How many s, p, d and f electrons does As⁶⁺ have?

As⁶⁺ (cobalt-like arsenic) has 27 electrons and a fixed nucleus, with H = Σᵢ(−½∇ᵢ² − 33/rᵢ) + W (continuum, nonrelativistic, atomic units), where W sums 1/rᵢⱼ over 351 pairs. Let n count the electrons with orbital angular momentum l. Bound ⟨n⟩ in an exact ground state, of energy E.

Bounds are rounded outwards (lower ones down, upper ones up). The gap and percentages come from the printed numbers.

The Hartree–Fock determinant [Ar] 3d⁹ ²D gives E ≤ −2223.8. So for any number t, a lower bound L on H + tn gives, in the ground state, t⟨n⟩ ≥ L − E ≥ L + 2223.8. Smearing the 27 electrons to Gaussians of width s lowers their repulsion, and their difference from a screening charge (charges q shaped like exp(−r²/a²)) has a positive Coulomb energy. Dropping that square gives Onsager's inequality W ≥ Σᵢu(rᵢ) − D, with u(r) = maxₛ[Σq erf(r/√(a² + s²))/r − 1/(√(2π)s)] and D = ΣΣqq′/√(π(a² + a′²)). That leaves independent electrons, whose lowest levels we add up. At t = 0, (q, a) = (1.8, 0.046), (6, 0.14), (9.4, 0.38), (9.7, 0.66) gives D ≤ 832.26 (the unrounded sum of self-energies near 28.1, 103, 92.8, 56.9 and cross terms near 82.7, 49.9, 29.8, 157, 97.3, 135). At a few radii, with one term for each Gaussian and the smeared electron's self-energy last, adding the terms as rounded:

r | best s | u(r) | screened charge 33 − ru
0.02 | 0.031 | 35 + 47 + 28 + 17 − 13 = 114 | 30.7
0.05 | 0.039 | 27.3 + 44.8 + 27.6 + 16.5 − 10.2 = 106.0 | 27.7
0.1 | 0.056 | 17.1 + 39.1 + 27.0 + 16.4 − 7.1 = 92.5 | 23.8
0.2 | 0.090 | 9.0 + 27.3 + 25.0 + 16.0 − 4.4 = 72.9 | 18.4
0.5 | 0.19 | 3.60 + 11.97 + 16.99 + 13.52 − 2.10 = 43.98 | 11.0
1 | 0.39 | 1.80 + 6.00 + 9.31 + 9.07 − 1.02 = 25.16 | 7.8

Lower bounds on the filled levels of −½∇² − 33/r + u are 1s² −437.60, 2s² −60.03, 2p⁶ −54.85, 3s² −11.69, 3p⁶ −9.82, 3d⁹ −6.36, so E ≥ −1463.90 − 832.26 ≥ −2296.2. That gap, 72.4 or 3.3% of the upper bound's size, gets divided by t, so t can't be small, while a large t distorts the atom.

The term tn shifts every level of one l by t, so t > 0 bounds the count from below and t < 0 from above. Each time the screening is refitted and the levels are refilled. An l that the determinant leaves empty is only lowered. The table has the best t tried from a round series, and, if that gives information, a smaller and a larger one.

l | t | L | count
s | 30 | −2162.3 | ≥ 2.0
s | 70 | −2024.1 | ≥ 2.8
s | 150 | −1864.1 | ≥ 2.3
s | −7 | −2348.4 | ≤ 17.8
s | −15 | −2450.0 | ≤ 15.1
s | −30 | −2727.6 | ≤ 16.8
p | 20 | −2133.8 | ≥ 4.5
p | 50 | −1953.8 | ≥ 5.4
p | 100 | −1873.9 | ≥ 3.4
p | −7 | −2396.6 | ≤ 24.7
p | −15 | −2558.8 | ≤ 22.4
p | −30 | −2902.2 | ≤ 22.7
d | 1000 | −2250.9 | ≥ −0.1 (no information)
d | −20 | −2567.0 | ≤ 17.2
d | −50 | −3077.0 | ≤ 17.1
d | −100 | −4169.8 | ≤ 19.5
f | −5 | −2296.9 | ≤ 14.7
f | −10 | −2321.8 | ≤ 9.8
f | −20 | −2451.0 | ≤ 11.4

With the s levels raised by 70, (q, a) = (1.9, 0.049), (4.9, 0.14), (13.9, 0.42), (6.1, 1) gives D ≤ 745.75 and, per electron, the lower bounds 1s² −375.33, 2p⁶ −60.10, 3p⁶ −11.85, 3d¹⁰ −8.46, 4p³ −3.78, so H + tn ≥ −1278.30 − 745.75 ≥ −2024.1. Compared with t = 0, the filling has 1 more in 3d and 3 more in 4p, with 2 fewer in 2s and 2 fewer in 3s. Hence the s count is ≥ (−2024.1 + 2223.8)/70 ≥ 2.8.

With the p levels raised by 50, (q, a) = (1.8, 0.047), (6.7, 0.15), (11.1, 0.41), (7.2, 1.1) gives D ≤ 758.14 and, per electron, the lower bounds 1s² −442.06, 2s² −63.41, 3s² −14.14, 3d¹⁰ −8.84, 2p⁶ −8.32, 4s² −4.58, 4d³ −2.96, so H + tn ≥ −1195.58 − 758.14 ≥ −1953.8. Compared with t = 0, the filling has 1 more in 3d, 2 more in 4s and 3 more in 4d, with 6 fewer in 3p. Hence the p count is ≥ (−1953.8 + 2223.8)/50 ≥ 5.4.

With the d levels lowered by 50, (q, a) = (1.8, 0.047), (6.3, 0.15), (9.9, 0.37), (8.9, 1.2) gives D ≤ 723.21 and, per electron, the lower bounds 1s² −444.30, 2s² −65.14, 2p⁶ −60.13, 3d¹⁰ −60.11, 4d⁷ −53.29, so H + tn ≥ −2353.79 − 723.21 ≥ −3077.0. Compared with t = 0, the filling has 1 more in 3d and 7 more in 4d, with 2 fewer in 3s and 6 fewer in 3p. Hence the d count is ≤ (−3077.0 + 2223.8)/(−50) ≤ 17.1.

Taking the best rows, and that each count lies between 0 and 27:

l | determinant | certified
s | 2 + 2 + 2 | 2.8 to 15.1
p | 6 + 6 | 5.4 to 22.4
d | 9 | 0.0 to 17.1
f | 0 | 0.0 to 9.8

The lower bounds account for 8.2 of the 27 electrons, or 30%. The table shows a positive mean count for s and p, and leaves that open for d and f.